A waveguide of width 2 with four bulges

x | 0 | 2 | 4 | 8 | 10 | 12 | 14 | 20 | 24 | 26 | 27 | 30
ceiling | 2 | 2 | 1 | 2 | 1 | 4 | 2 | 3 | −1 | 0 | 2 | −1
floor | 0 | 1 | 0 | −1 | 0 | 0 | 1 | 0 | −2 | −1 | −2 | −3

Two hard walls run straight between these heights, and level beyond them. Bound the eigenvalues λₙ of −∇² below the continuum.

Bounds are rounded outwards (lower ones down, upper ones up), and all levels with the potential V are rounded down. Gaps and percentages come from the printed numbers.

The continuum's edge is π²/4 = 2.467401. A cross-section of width w costs at least V = π²/w², so the lowest level of −f″ + Vf is a lower bound. Trial states f(x) times the local transverse ground state instead see W = V + (π²(a² + ab + b²)/3 + (a − b)²/4)/w², where a and b are the floor's and ceiling's slopes. So every level of −f″ + Wf is an upper bound (Born–Huang).

x | w | a, b | Ww²
0 to 2 | 2 to 1 | 1/2, 0 | 13π²/12 + 1/16 = 10.75
2 to 4 | 1 | −1/2, −1/2 | 5π²/4 = 12.34
4 to 8 | 1 to 3 | −1/4, 1/4 | 49π²/48 + 1/16 = 10.14
8 to 10 | 3 to 1 | 1/2, −1/2 | 13π²/12 + 1/4 = 10.94
10 to 12 | 1 to 4 | 0, 3/2 | 7π²/4 + 9/16 = 17.83
12 to 14 | 4 to 1 | 1/2, −1 | 5π²/4 + 9/16 = 12.90
14 to 20 | 1 to 3 | −1/6, 1/6 | 109π²/108 + 1/36 = 9.989
20 to 24 | 3 to 1 | −1/2, −1 | 19π²/12 + 1/16 = 15.69
24 to 26 | 1 | 1/2, 1/2 | 5π²/4 = 12.34
26 to 27 | 1 to 4 | −1, 2 | 2π² + 9/4 = 21.99
27 to 30 | 4 to 2 | −1/3, −1 | 40π²/27 + 1/9 = 14.73

At the energy edge − κ², the solution that decays on the left starts with f′/f = κ. By Sturm, a level lies lower exactly if f has a node or ends with f′/f < −κ. In unit steps, integrate with each step's least V at κ = 1.2, and with its largest W at κ = 0.52. The integration carries unrounded values.

to x | w there | least V | f′/f | largest W | f′/f
1 | 3/2 | 2.467 | 1.200 | 4.780 | 1.542
2 | 1 | 4.386 | 1.813 | 10.755 | 2.920
3 | 1 | 9.870 | 2.970 | 12.337 | 3.184
4 | 1 | 9.870 | 2.974 | 12.337 | 3.184
5 | 3/2 | 4.386 | 1.855 | 10.138 | 2.819
6 | 2 | 2.467 | 1.248 | 4.506 | 1.564
7 | 5/2 | 1.579 | 0.833 | 2.534 | 0.775
8 | 3 | 1.097 | 0.497 | 1.622 | 0.029
9 | 2 | 1.097 | 0.380 | 2.736 | 0.476
10 | 1 | 2.467 | 1.092 | 10.942 | 2.946
11 | 5/2 | 1.579 | 0.810 | 17.834 | 3.954
12 | 4 | 0.617 | 0.171 | 2.853 | 1.054
13 | 5/2 | 0.617 | −0.256 | 2.064 | 0.435
14 | 1 | 1.579 | 0.272 | 12.900 | 3.264
15 | 4/3 | 5.552 | 2.081 | 9.989 | 2.793
16 | 5/3 | 3.553 | 1.607 | 5.619 | 1.868
17 | 2 | 2.467 | 1.232 | 3.596 | 1.234
18 | 7/3 | 1.813 | 0.937 | 2.497 | 0.710
19 | 8/3 | 1.388 | 0.685 | 1.835 | 0.164
20 | 3 | 1.097 | 0.451 | 1.405 | −0.762
21 | 5/2 | 1.097 | 0.360 | 2.510 | −1.551
22 | 2 | 1.579 | 0.635 | 3.922 | node
23 | 3/2 | 2.467 | 1.135 | 6.973 | –
24 | 1 | 4.386 | 1.811 | 15.689 | –
25 | 1 | 9.870 | 2.970 | 12.337 | –
26 | 1 | 9.870 | 2.974 | 12.337 | –
27 | 4 | 0.617 | 0.560 | 21.989 | –
28 | 10/3 | 0.617 | 0.049 | 1.326 | –
29 | 8/3 | 0.888 | −0.092 | 2.072 | –
30 | 2 | 1.388 | 0.252 | 3.683 | –

The first ends above −1.2 with no node, so no level is below 1.027. The second has a node, so λ₁ ≤ 2.198. These and finer steps give these levels, where with V only the first is a bound:

step | levels with V | with W
1 | 1.201, 1.218, 1.484, 1.637, 2.288, 2.307 | 2.190
1/4 | 1.370, 1.547, 1.612, 1.884, 2.46630 | 1.960, 2.169, 2.196
1/32 | 1.443, 1.658, 1.674, 1.974 | 1.905, 2.044, 2.087, 2.296

Cutting off a lead 1.5 widths down with a Robin wall of coefficient κ leaves a tail that costs at least its threshold minus κ². So λₙ is at least the smaller of that and the cut region's n-th level, which finite elements bound by Lehmann–Goerisch. The same functions, with tails that decay at the rate κ, give upper bounds. Binding is the edge minus the upper bound.

n | κ | lower | upper | binding/edge | gap/binding
1 | 0.7858 | 1.84973 | 1.84975 | 25.0% | 0.0032%
2 | 0.7801 | 1.85858 | 1.85859 | 24.7% | 0.0016%
3 | 0.6469 | 2.04876 | 2.04877 | 17.0% | 0.0024%
4 | 0.6381 | 2.06013 | 2.06014 | 16.5% | 0.0025%

Neumann cuts at x = 0 and 30 leave level 5 at or above 2.864, so exactly four levels lie below the edge. Of the binding energies of the first four, in steps of 1/32, V gives 166%, 133%, 190% and 121%, and W gives 91%, 70%, 91% and 42%.